Ising model on the ruby lattice, with J₁, J₂, J₃ and Y

The infinite ruby lattice has sites (−1,−1), (2,−1), (1,1), (3,1), (−1,2), (1,3), repeated with periods (5,0) and (0,5), with metric R² = x² + xy + y². Each site has a spin σ = ±1, and H = Σ J σᵢσⱼ + Σ Y σᵢσⱼσₖσₗ, counting each pair once, with couplings labelled by symmetry class. Y acts on every image of the rectangle (2,−1), (4,−1), (1,1), (3,1) (1/2 per site).

class | R² | example | pairs per site
1 | 3 | (2,−1) to (1,1) | 1
2 | 4 | (1,1) to (3,1) | 1
3 | 7 | (4,−1) to (1,1) | 1

Bound the ground-state energy per site, E₀, for (J₁, J₂, J₃, Y) = (−3, −1, 2, 1), (3, 2, 3, 1) and (3, 2, −1, −1).

With spatial averages C = ⟨σᵢσⱼ⟩ and U = ⟨σᵢσⱼσₖσₗ⟩, the energy per site is E = J₁C₁ + J₂C₂ + J₃C₃ + (1/2)YU. An inequality that holds in every state of a small cluster can be averaged over all the cluster's symmetry images. That makes it a linear constraint on these moments in any configuration, periodic or not. Below, a, b, c, … are the values on a cluster's sites, in order, and brackets give the classes of their pairs. Each step adds a constraint that the last optimum violates, and minimizes E again. The steps were picked from a wider search, with the final certificate known.

For (−3, −1, 2, 1), E = −3C₁ − C₂ + 2C₃ + (1/2)U. Term by term, E ≥ −13/2 at the moments (C₁, C₂, C₃, U) = (1, 1, −1, −1).
On the right triangle a (2,−1), b (1,1), c (3,1) [ab in class 1; bc in 2; ac in 3], ⟨(a−b+c)²⟩ = 3 − 2C₁ − 2C₂ + 2C₃ ≥ 1, as the sum is odd, so L₁ = 1 − C₁ − C₂ + C₃ ≥ 0. It was −2 at the last optimum; now linear programming gives E ≥ −9/2 at (1, −1, −1, −1).
On the equilateral triangle a (1,1), b (3,1), c (1,3) [all pairs in class 2], (a+b+c)² ≥ 1 gives L₂ = 1 + 3C₂ ≥ 0. It was −2; now E ≥ −23/6 at (1, −1/3, −1/3, −1).
On the rectangle a (2,−1), b (4,−1), c (1,1), d (3,1) [ac, bd in 1; ab, cd in 2; ad, bc in 3; abcd in U], ⟨(1−a)(1+b)(1+c)(1−d) + (1+a)(1−b)(1−c)(1+d)⟩ = 2 − 4C₁ − 4C₂ + 4C₃ + 2U, so L₃ = 1 − 2C₁ − 2C₂ + 2C₃ + U ≥ 0. It was −2; now E ≥ −17/6 at (1, −1/3, −1/3, 1).
The certificate is E + 17/6 = (1/3)L₂ + L₃ + (1 − C₁) + (1/2)(1 − U), in which no term is negative. From above, a search of periodic cells suggests σ = −1 only where y ≡ 1, 2, 8, 9 mod 10 (12-site cell). Per cell 0 of 12, 8 of 12 and 8 of 12 pairs are antiparallel, which matches the optimum, so E₀ = −17/6.
Relative to the ordering energy (a uniformly random configuration’s energy minus this one’s), 17/6, the gap went 129%, 59%, 35%, 0, and dropping one constraint reopens it to 24% (L₂) or 35% (L₃). For general couplings the multipliers are (J₂ + J₃)/3 on L₂, J₃/2 on L₃, −J₁ − J₃ on (1 − C₁) and (J₃ − Y)/2 on (1 − U). Varying J₂ alone, the proof holds for J₂ ≥ −2. Below −2 the structure is beaten by σ = +1 everywhere, with moments (1, 1, 1, 1).

For (3, 2, 3, 1), E = 3C₁ + 2C₂ + 3C₃ + (1/2)U. With L₁ to L₃, E ≥ −43/6 at (−1, −1/3, −1, −1).
On the sites of L₁, (a+b+c)² ≥ 1 gives L₄ = 1 + C₁ + C₂ + C₃ ≥ 0. It was −4/3; now E ≥ −4 at (−1, 1/2, −1/2, −1).
On the sites of L₃, ⟨(1−a)(1+b)(1−c)(1+d) + (1+a)(1−b)(1+c)(1−d)⟩ = 2 + 4C₁ − 4C₂ − 4C₃ + 2U, so L₅ = 1 + 2C₁ − 2C₂ − 2C₃ + U ≥ 0. It was −2; now E ≥ −7/2 at (−1, 1, −1, 1).
The certificate is E + 7/2 = (1/4)L₃ + 3L₄ + (1/4)L₅. Take σ = −1 only where x ≡ 2, 4 mod 5 (6-site cell). Per cell 6 of 6, 0 of 6 and 6 of 6 pairs are antiparallel, which matches the optimum, so E₀ = −7/2.
Relative to the ordering energy, 7/2, the gap went 105%, 14%, 0, and dropping one constraint reopens it to 14% (L₃), 105% (L₄) or 14% (L₅). For general couplings the multipliers are (J₃ − J₂)/4 on L₃, J₂ + Y on L₄, (J₂ − J₃ + 2Y)/4 on L₅ and J₁ − 2J₂ + J₃ − 2Y on (1 + C₁). Varying J₂ alone, the proof holds for 1 ≤ J₂ ≤ 2.

For (3, 2, −1, −1), E = 3C₁ + 2C₂ − C₃ − (1/2)U. With L₁ to L₅, E ≥ −9/2 at (−1, −1/3, 1/3, 1).
The certificate is E + 9/2 = L₂ + (1/2)L₅ + 2(1 + C₁) + (1 − U). Take σ = −1 only where y ≡ 1, 4, 7, 8 mod 10 (12-site cell). Per cell 12 of 12, 8 of 12 and 4 of 12 pairs are antiparallel, which matches the optimum, so E₀ = −9/2.
Relative to the ordering energy, 9/2, dropping one constraint reopens the gap to 44% (L₂) or 15% (L₅). The simpler choice of σ = −1 only where x ≡ 2, 4 mod 5 (6-site cell) has moments (−1, 1, −1, 1), so the certificate's nonzero term is L₂ = 4, and it lies 4 above the lower bound.

The searches whose results were kept took 0.5 s.